H⁻ in a trap: a moment bootstrap for the energy, and which identities to add

Electrons 1 and 2 move around a fixed nucleus of charge 1. Their distances from it are a and b, and from each other u, and ∇ acts on the coordinates of both. A harmonic trap of frequency 0.06 pulls both towards the nucleus. E is the ground-state energy. In atomic units
  H = −∇²/2 + V, with V = −1/a − 1/b + 1/u + 9a²/5000 + 9b²/5000.
A large variational calculation gives E ≈ −0.497357 (computed). The task is to prove a lower bound without a basis set.

Use Hylleraas's coordinates s = a + b, t = a − b and u. Let p = ab, and let c = (a² + b² − u²)/(2ab) be the cosine of the angle at the nucleus. So V = 1/u − s/p + 9s²/10000 + 9t²/10000, and the configurations are |t| ≤ u ≤ s. The lowest state is unique and has no nodes, so it is a function of s, t and u that is even in t. With Δ = ∇²,
  |∇s|² = 2, |∇t|² = 2, |∇u|² = 2, ∇s·∇t = 0, ∇s·∇u = s(1 − c)/u, ∇t·∇u = t(1 + c)/u, Δs = 2s/p, Δt = −2t/p, Δu = 4/u.

Let ψ be the lowest state, ⟨X⟩ the mean of X with weight |ψ|², and g = ∇ ln ψ. For any function f, ⟨f(H − E)⟩ = 0, which after integrating by parts reads
  ⟨f|g|²/2 + f(V − E) − Δf/4⟩ = 0.
For any vector field Y, integrating by parts gives
  ⟨Y·g + div Y/2⟩ = 0,
where div(h∇v) = ∇h·∇v + hΔv. Here Y and ∇f must stay bounded near the charges, have no jumps, and grow at most like a power, so that no boundary term is left. The bootstrap keeps a few of these identities, forgets that they come from a wave function, and allows any probability distribution of the configuration and of g that satisfies them. The bound is the lowest energy of any allowed distribution. An identity that this distribution already satisfies can't improve it alone. One that it violates may not either, if other distributions tie with it. To prove a bound, add the identities with multipliers, so that f and Y become sums, and κ multiplies the virial theorem, ⟨|g|²/2 − V′/2⟩ = 0, where V′ is the derivative of V with respect to a dilation, which multiplies each term by its degree in length. Completing the square in g gives
  ⟨f(V − E) − κV′/2 − Δf/4 + div Y/2 − |Y|²/(2(f + κ))⟩ ≤ 0, provided that f ≥ 0 and f + κ ≥ 0.
So if the function in these brackets is nowhere negative with E₀ in place of E, then (E − E₀)⟨f⟩ ≥ 0, and E ≥ E₀. “Proved” means that this was verified rigorously for all configurations by Bernstein subdivision. Proved bounds are rounded down, and the gaps and their percentages come from the bounds and E as printed. Limits are for ε → 0⁺, and a vanishing probability can still add to a mean that is large there. The distributions are rounded, so they meet even the kept identities only to within about 3% of their terms.

Each round scans a list of 25 simple identities for single additions, taking each f with its matching Y. It also looks for groups, by adding all the identities up to some degree and, if they gain, dropping the least useful in turn. It sets aside additions that gain too little, are numerically doubtful, or would bring more than 8 new identities or 20 in all. Of the rest it keeps the one with the largest estimate of ln(old gap/new gap)/(n + 1), even if another has a better bound. Here n is the number of identities added, and the gap is to the computed E. Any other additions shown are picked afterwards, and only if their bounds are worse and don't nearly tie. The tests on the distributions also come afterwards, and play no part in the choice.

Start with (1) and (2):
  (1) f = 1: ⟨|g|²⟩/2 + ⟨1/u⟩ − ⟨s/p⟩ + 9⟨s²⟩/10000 + 9⟨t²⟩/10000 − E = 0.
  (2) Y = ∇s: ⟨∇s·g⟩ + ⟨s/p⟩ = 0.
With f = 1 and Y = ∇s, E ≥ −0.82 is proved, which leaves a gap of 0.32 to the computed E.
The allowed distribution with the lowest energy is about this one (computed), which no wave function has:
  probability 1 at s = 8, t = 0, u = 8 (in line on opposite sides of the nucleus), with g = −∇s
  probability 0.76ε at s = 2 + ε, t = 2, u = 2 (electron 2 at the nucleus, in line on the same side of the nucleus), with g = −∇s

Round 1. Some of the candidate identities, tested on this distribution with E = −0.82:
  (3) f = u: ⟨u|g|²⟩/2 − ⟨1/u⟩ + 1 − ⟨su/p⟩ + 9⟨s²u⟩/10000 + 9⟨t²u⟩/10000 − E⟨u⟩ = 0.
    Here the left side is 8.00 − 0.13 + 1.00 − 7.04 + 0.46 + 0 + 6.56 ≈ 8.85.
  (4) Y = t∇t: ⟨t∇t·g⟩ + 1 − ⟨t²/p⟩ = 0.
    Here the left side is 0 + 1.00 − 3.04 ≈ −2.04.
  (5) Y = u∇s: ⟨u∇s·g⟩ + ⟨s(1 − c)/u⟩/2 + ⟨su/p⟩ = 0.
    Here the left side is −16.0 + 1.0 + 7.0 ≈ −8.0.
  (6) The virial theorem, from ⟨[H, G]⟩ = 0 for the generator G of dilations: ⟨|g|²⟩/2 + ⟨1/u⟩/2 − ⟨s/p⟩/2 − 9⟨s²⟩/10000 − 9⟨t²⟩/10000 = 0.
    Here the left side is 1.00 + 0.06 − 1.01 − 0.06 + 0 ≈ −0.01.
Adding identities to those kept so far would give (computed):
  (3), (4) and (5): E ≥ −0.56
  (6): no gain (meaning under about 1% of what is left to gain)
  (5): no gain
Keep (3), (4) and (5). Leaving one of them out would give, for example (computed):
  (3) and (4) alone: E ≥ −0.65
  (3) and (5) alone: E ≥ −0.77
With f = 1 + 0.6u and Y = (1 + 0.43u)∇s − 0.2t∇t, E ≥ −0.562 is proved, which leaves a gap of 0.065.
The allowed distribution with the lowest energy is about this one (computed), which no wave function has:
  probability 0.64 at s = 4.53, t = 2.91, u = 2.91 (in line on the same side of the nucleus), with g = −0.82∇s + 0.21∇t
  probability 0.36 at s = 2.6, t = 0, u = 2.6 (in line on opposite sides of the nucleus), with g = −0.827∇s
  probability 0.063ε² at s = ε + ε², t = ε, u = ε (both at the nucleus, in line on the same side of the nucleus), with g = −∇s

Round 2. Some of the candidate identities, tested on this distribution with E = −0.562:
  (7) Y = ∇u: ⟨∇u·g⟩ + 2⟨1/u⟩ = 0.
    Here the left side is −0.327 + 0.717 ≈ 0.390.
  (8) Y = t²∇u: ⟨t²∇u·g⟩ + ⟨t²(3 + c)/u⟩ = 0.
    Here the left side is 2.28 + 7.45 ≈ 9.73.
  (9) f = s: ⟨s|g|²⟩/2 + ⟨s/u⟩ − ⟨s/p⟩/2 − ⟨s²/p⟩ + 9⟨s³⟩/10000 + 9⟨st²⟩/10000 − E⟨s⟩ = 0.
    Here the left side is 2.72 + 1.36 − 0.82 − 5.80 + 0.06 + 0.02 + 2.16 ≈ −0.30.
  (10) Y = s∇s: ⟨s∇s·g⟩ + 1 + ⟨s²/p⟩ = 0.
    Here the left side is −6.30 + 1.00 + 5.80 ≈ 0.50.
Adding identities to those kept so far would give (computed):
  (7): E ≥ −0.551
  (8): E ≥ −0.543
  (9) and (10): E ≥ −0.552
Keep (8). With f = 1 + 0.95u and Y = (1 + 0.71u)∇s − 0.29t∇t + 0.009t²∇u, E ≥ −0.544 is proved, which leaves a gap of 0.047.
One more round was tried, but did not end in a better proved bound.

With 6 identities, the gap is 14% of the first one.